Consistent marginals for a spin-½ Heisenberg strip with three sites, two squares and one hexagon per cell

Each cell n ∈ ℤ has spins aₙ, bₙ and cₙ of length ½ (ħ = 1), and

H = Σₙ [aₙ·bₙ + aₙ·cₙ + aₙ·aₙ₊₁ + bₙ·cₙ₊₁ + cₙ·aₙ₊₂].

Bound the ground-state energy per cell, e, by requiring a cluster's density matrix to look translation invariant.

Gaps and percentages come from the printed, rounded numbers, unless stated otherwise.

On the consecutive sites b₁, c₁, a₂, b₂, c₂, a₃ (written b₁…a₃), sharing each term equally among its copies gives

K = a₂·b₂ + a₂·c₂ + a₂·a₃ + b₁·c₂ + c₁·a₃,

whose translates add up to H. The sectors of K begin at −(5 + 2√6)/4 ≈ −2.47474 for total spin 0 (5 multiplets), −1.907 for 1 (9), −0.901 for 2 (5) and 1.25 for 3 (1). So e ≥ −2.4748 (bounds are verified and rounded outwards). Averaged over translations, the true state has the same reduced density matrix (marginal) on b₁c₁a₂ and b₂c₂a₃, and minimizing ⟨K⟩ under that condition raises the bound to −2.4167. To see what matters, each row below requires one more operator to have the same mean on all its copies in the cluster. Each was picked for its gain and simplicity, from up to 13 tried at that step.

operator | copies' means in the previous optimal density matrix | e ≥ | part of the full gain so far
bₙ·cₙ | 0.07, 0.17 | −2.4362 | 66%
cₙ·aₙ₊₁ | 0.192, 0.124 | −2.4167 | 100%

The multipliers of these conditions add terms that cancel between translates. Rounded, they give the certificate

K′ = a₂·b₂ + a₂·c₂ + a₂·a₃ + b₁·c₂ + c₁·a₃ − 0.5 b₁·c₁ + 0.5 b₂·c₂ + 0.5 c₁·a₂ − 0.5 c₂·a₃.

The sectors of K′ begin at −2.4174 for total spin 0, −1.987 for 1, −1.051 for 2 and 1.25 for 3. So e ≥ −2.4174. The last row's −2.4167 uses the multipliers before rounding, in a separate certificate.

On c₁…c₃, equal shares give −2.182, and equal marginals on c₁…c₂ and c₂…c₃ give −1.995.

operator | copies' means in the previous optimal density matrix | e ≥ | part of the full gain so far | lost if only this row is dropped (from unrounded values)
aₙ·cₙ | −0.58, −0.16 | −2.066 | 62% | 90%
cₙ·cₙ₊₁ | −0.39, −0.18 | −2.052 | 70% | 15%
aₙ·bₙ | −0.34, −0.24 | −2.044 | 74% | 14%
cₙ·aₙ₊₁ | 0.24, 0.15 | −2.022 | 86% | 25%
cₙ·bₙ₊₁ | −0.16, −0.51 | −1.995 | 100% | 15%

Rounded, the multipliers of these conditions give

K″ = 0.26 a₂·b₂ + 0.74 a₃·b₃ − 0.12 a₂·c₂ + 1.12 a₃·c₃ + a₂·a₃ + b₂·c₃ + c₁·a₃ − 0.12 c₁·c₂ + 0.12 c₂·c₃ + 0.62 c₁·a₂ − 0.62 c₂·a₃ + 0.16 c₁·b₂ − 0.16 c₂·b₃.

The sectors of K″ begin at −1.995 for total spin ½, −1.998 for 3/2, −1.072 for 5/2 and 1.25 for 7/2. So e ≥ −1.998. The last row's −1.995 uses the multipliers before rounding, in a separate certificate.

Matrix-product states of bond dimension χ give e ≤ −1.484 (χ = 2), −1.639 (χ = 4), −1.731 (χ = 8), −1.748 (χ = 16) and −1.754 (χ = 32). The best product state found has −1.250, so the correlation energy is about 0.504. The table's three lower bounds impose no condition, equal means for the terms of H, and equal marginals. The gap from the third to −1.754 is given relative to the correlation energy.

best cluster tried of each length | states | no condition | terms of H | marginals | gap | time
b₁…a₃ | 64 | −2.4748 | −2.4748 | −2.4167 | 131% | 0.05 s
c₁…c₃ | 128 | −2.182 | −2.056 | −1.995 | 48% | 0.04 s
c₁…a₄ | 256 | −2.074 | −1.964 | −1.924 | 34% | 0.05 s
b₁…a₄ | 512 | −1.908 | −1.901 | −1.859 | 21% | 0.08 s
b₁…b₄ | 1024 | −1.940 | −1.899 | −1.853 | 20% | 0.3 s
a₁…b₄ | 2048 | −1.997 | −1.891 | −1.847 | 18% | 1 s
a₁…c₄ | 4096 | −1.995 | −1.877 | −1.847 | 18% | 9 s

Hence −1.847 ≤ e ≤ −1.754. The lower bound comes from the marginals on a₁…b₄, by a separate certificate that is not printed. On a₁…c₄, operators outside H close 24% of the gap left at −1.877.

uncertified mean | optimum on 6 spins | on 12 | trial state
aₙ·bₙ | −0.683 | −0.370 | −0.353
aₙ·cₙ | −0.183 | −0.316 | −0.322
aₙ·aₙ₊₁ | −0.183 | −0.317 | −0.298
bₙ·cₙ₊₁ | −0.683 | −0.527 | −0.500
cₙ·aₙ₊₂ | −0.683 | −0.316 | −0.282
bₙ·cₙ | 0.150 | 0.180 | 0.178
cₙ·aₙ₊₁ | 0.150 | 0.191 | 0.188

The optimum has entropy under 0.01 bits on b₁…a₃ but 2.72 on b₁c₁a₂, a drop that no translation-invariant state can have. On a₁…c₄ the drop is 2.1 bits.